Lower bounds from smaller clusters, for charges (+2, +2, −1, −3) of masses (10, 1, 1, 1) in a plane

Four point charges move in a continuous plane, with H = Σ pᵢ²/2mᵢ + Σᵢ<ⱼ qᵢqⱼ/rᵢⱼ and ħ = 1. Particles 1 to 4 have charges +2, +2, −1, −3 and masses 10, 1, 1, 1. E is the bottom of the spectrum, at zero total momentum. Labels such as 13 name groups of particles. Bound E by splitting H.

Bounds are rounded outwards (lower ones down, upper ones up). Gaps, and percentages of them, come from the printed numbers.

If H is split into pieces, E is at least the sum of their ground energies. An attraction −g/r with kinetic energy νk²/2, where the momentum k is conjugate to the separation, has the ground energy −2g²/ν. An isolated pair has ν = 1/mᵢ + 1/mⱼ:
attracting pairs | g | ν | energy alone
13 | 2 | 1.1 | −80/11
14 | 6 | 1.1 | −65.45
23 | 2 | 2 | −4
24 | 6 | 2 | −36

Drop the repulsions (12, 34) and divide each particle's kinetic energy equally among its attractions. Rounded down, the pairs get ν₁₃ = ν₁₄ = 0.55; ν₂₃ = ν₂₄ = 1, so E ≥ −2[4/0.55 + 36/0.55 + 4/1 + 36/1] ≥ −225.46. Better, particle 1 gives all to 14; 2 gives all to 24; 3 gives 0.5 to 13 and 0.5 to 23; 4 gives 0.95 to 14 and 0.05 to 24. Then ν₁₃ = ν₂₃ = 0.5; ν₁₄ = ν₂₄ = 1.05, and E ≥ −2[2 × 4/0.5 + 2 × 36/1.05] ≥ −169.15.

At zero total momentum p₁ can be eliminated, and any combination Σcₙpₙ with cⱼ − cᵢ = 1 (and c₁ = 0) is conjugate to the separation of i and j. A semidefinite program picks
k₁₃ = 0.104p₂ + p₃ + 0.035p₄, ν₁₃ = 0.686
k₁₄ = 0.383p₂ + 0.147p₃ + p₄, ν₁₄ = 0.996
k₂₃ = −0.315p₂ + 0.685p₃ − 0.042p₄, ν₂₃ = 0.784
k₂₄ = −0.747p₂ − 0.122p₃ + 0.253p₄, ν₂₄ = 1.556
To three decimals, Σνk² is 1.1p₂² + 1.099p₃² + 1.098p₄² + 0.2p₂·p₃ + 0.201p₂·p₄ + 0.2p₃·p₄, and twice the kinetic energy is 1.1p₂² + 1.1p₃² + 1.1p₄² + 0.2p₂·p₃ + 0.2p₂·p₄ + 0.2p₃·p₄. Unrounded, the latter minus the former is positive semidefinite. So E ≥ −2[4/0.686 + 36/0.996 + 4/0.784 + 36/1.556] ≥ −140.43.

A triple can also keep part of a repulsion. Each takes a positive part of the kinetic form, which fixes its three ν (rounded here, with their shares of the isolated values; the rest of each is spent in triples that lack that pair). Its energy is at least inf (hφ)/φ for its Hamiltonian h and any φ > 0 (Barta). Here log φ is a polynomial of 255 terms in compactified distances, and Bernstein expansions verify the infimum. With optimized shares:
134: potential −2/r₁₃ − 1.26/r₁₄ + 1.95/r₃₄, with ν₁₃ = 0.5971 (54%), ν₁₄ = 0.2248 (20%), ν₃₄ = 0.5102 (26%). Its pair 14 alone would have −14.12, and the triple is above −14.584.
234: potential −2/r₂₃ − 0.72/r₂₄ + 1.05/r₃₄, with ν₂₃ = 1.3248 (66%), ν₂₄ = 0.3297 (16%), ν₃₄ = 0.4238 (21%). Its pair 23 alone would have −6.039, and the triple is above −6.207.
124: potential −4.74/r₁₄ − 5.28/r₂₄ + 4/r₁₂, with ν₁₄ = 0.8747 (80%), ν₂₄ = 1.6310 (82%), ν₁₂ = 0.6889 (63%). Its pair 14 alone would have −51.37, and the triple is above −58.790.
No attraction goes to 123. So E ≥ −14.584 − 6.207 − 58.790 ≥ −79.59.

From above, 200 correlated Gaussians give E ≤ −76.65, in ball arithmetic. Relative to that energy:
pieces | E ≥ | gap | seconds
pairs, equal shares | −225.46 | 194% | –
pairs, tuned shares | −169.15 | 121% | –
pairs, mixed momenta | −140.43 | 83% | 0.04
triples | −79.59 | 3.8% | 140
Thus −79.59 ≤ E ≤ −76.65, from the row for triples. Triples close 95% of the gap that pairs leave.

The rest is uncertified. The triples' own trial energies add up to −78.76, so up to about 28% of their gap comes from bounding them, and the rest from the splitting. With the repulsions dropped, the best triples would give about −135. In the Gaussian state the repulsion is 24.8 (12) and 8.94 (34), or 53% of the pairs' gap of 63.78. Each triple's mean in that state exceeds its bound. The last column is the loss, relative to |E|, of the best splitting without that triple and its copies.
triple | mean | excess, over all copies | loss without it
134 | −13.539 | 1.045 | 6.2%
234 | −5.215 | 0.992 | 4.4%
124 | −57.897 | 0.893 | 49%

The relaxations' optimal ⟨1/r⟩, beside the Gaussian state's:
pairs | coupling | pairs' optimum | triples' optimum | Gaussians
12 | +4 | dropped | 6.0 | 6.19
13 | −2 | 11.7 | 4.5 | 3.27
14 | −6 | 24.1 | 21 | 21.0
23 | −2 | 10.2 | 4.7 | 3.49
24 | −6 | 15.4 | 8.2 | 7.96
34 | +3 | dropped | 3.1 | 2.98